Casimir bounds for spins 1/2 on a ring of 8

All 8 sites have spin s = 1/2. H = Σ J Sᵢ·Sⱼ over 8 bonds:
J = 1 on 1–2, 1–8, 2–3, 3–4, 4–5, 5–6, 6–7, 7–8
Bound E₀, the lowest of its 256 energies, by splitting H into solvable pieces.

Bounds are rounded outwards (lower ones down, upper ones up). Gaps, the slack and its shares come from the printed numbers.

If H is a sum of pieces, E₀ is at least the sum of their lowest eigenvalues. S(A) sums the spins on the sites A, so S(A)² = Σ s(s+1) + 2Σ Sᵢ·Sⱼ. Two such spins of sizes a and b, coupled to c (written a ⊗ b → c), have S(A)·S(B) = [c(c+1) − a(a+1) − b(b+1)]/2. Images are under the 16 symmetries generated by (2 8)(3 7)(4 6) and (1 2 3 4 5 6 7 8).

Minimizing each bond, E₀ ≥ −8×(1/2)×(1/2 + 1) = −6. That would need S₁·S(2,8) = −2×0.75 = −1.5, below its minimum −1.

A star is a site with some of its neighbours. A linear program shares the couplings among stars:
  0.5 S₁·S(2,8) ≥ −0.5×(1/2)×(1 + 1) = −0.5 [8 images]
Pairs in several pieces get their full J: 2×0.5 = 1 on 1–2 (and pairs equivalent by symmetry). So E₀ ≥ −8×0.5 = −4.

Any state's mean energy bounds E₀ from above. A collinear state with 2, 4, 6, 8 down satisfies every bond and gives −8×0.25 = −2. In a coupled state Sᵢ acts as gᵢS(A) (projection theorem), with g = 1 at first. Joining A to B adds the energy K times the product S(A)·S(B), where K = Σ J gᵢgⱼ over the bonds between them:
  Align S(2,4) to 1: g = 1/2.
  Align S(5,7) to 1: g = 1/2.
  S(2,4) with S₃, 1 ⊗ 1/2 → 1/2: product (0.75 − 2 − 0.75)/2 = −1, K = 2×1×(1/2) = 1, energy −1; g scales by (2 − 1)/0.75 = 4/3 and −1/3.
  S(5,7) with S₆, 1 ⊗ 1/2 → 1/2: product (0.75 − 2 − 0.75)/2 = −1, K = 2×1×(1/2) = 1, energy −1; g scales by (2 − 1)/0.75 = 4/3 and −1/3.
  S₁ with S(5,6,7), 1/2 ⊗ 1/2 → 1: product (2 − 0.75 − 0.75)/2 = 0.25, K = 0, energy 0; g scales by 1/2 and 1/2.
  S(2,3,4) with S₈, 1/2 ⊗ 1/2 → 1: product (2 − 0.75 − 0.75)/2 = 0.25, K = 0, energy 0; g scales by 1/2 and 1/2.
  S(1,5,6,7) with S(2,3,4,8), 1 ⊗ 1 → 0: product (0 − 2 − 2)/2 = −2, K = 2×1×(1/3)×(1/2) + 1×(1/2)×(1/2) + 1×(1/3)×(1/3) = 25/36, energy −25/18.
So E₀ ≤ −2×1 − 25/18 = −61/18, with S = 0.

method | certified E₀ | relative gap to −3.65109
8 bonds | ≥ −6.0000 | 64%
+ 8 stars | ≥ −4.0000 | 9.6%
+ mixtures of S(A)², S(B)², S(A)·S(B) (<0.1 s) | ≥ −4.0000 | 9.6%
SDP, ⟨O†O⟩ ≥ 0 for O linear in the spins (4 moments, <0.1 s) | ≥ −6.0001 | 64%
SDP, O quadratic (26 moments, <0.1 s) | ≥ −3.65171 | 0.017%
collinear | ≤ −2.0000 | 45%
coupled | ≤ −3.3888 | 7.2%
diagonalization (blocks ≤ 28, <0.1 s) | −3.65110 to −3.65109 | 0

Uncertified ⟨Sᵢ·Sⱼ⟩, averaged over images, in the ground state (coupled state in brackets): −0.456 (−0.424) on 1–2. The last split's slack, −3.65109 + 4 = 0.34891, divides among its pieces by how far their means in that state (from unrounded correlations) exceed their minima:
piece | mean | minimum | share with images
0.5 S₁·S(2,8) | −0.4564 | −0.5 | 100%

Diagonalization finds S = 0 for the ground state. It puts other total spins, led by 1, above −3.1285, so at least 0.52259 higher.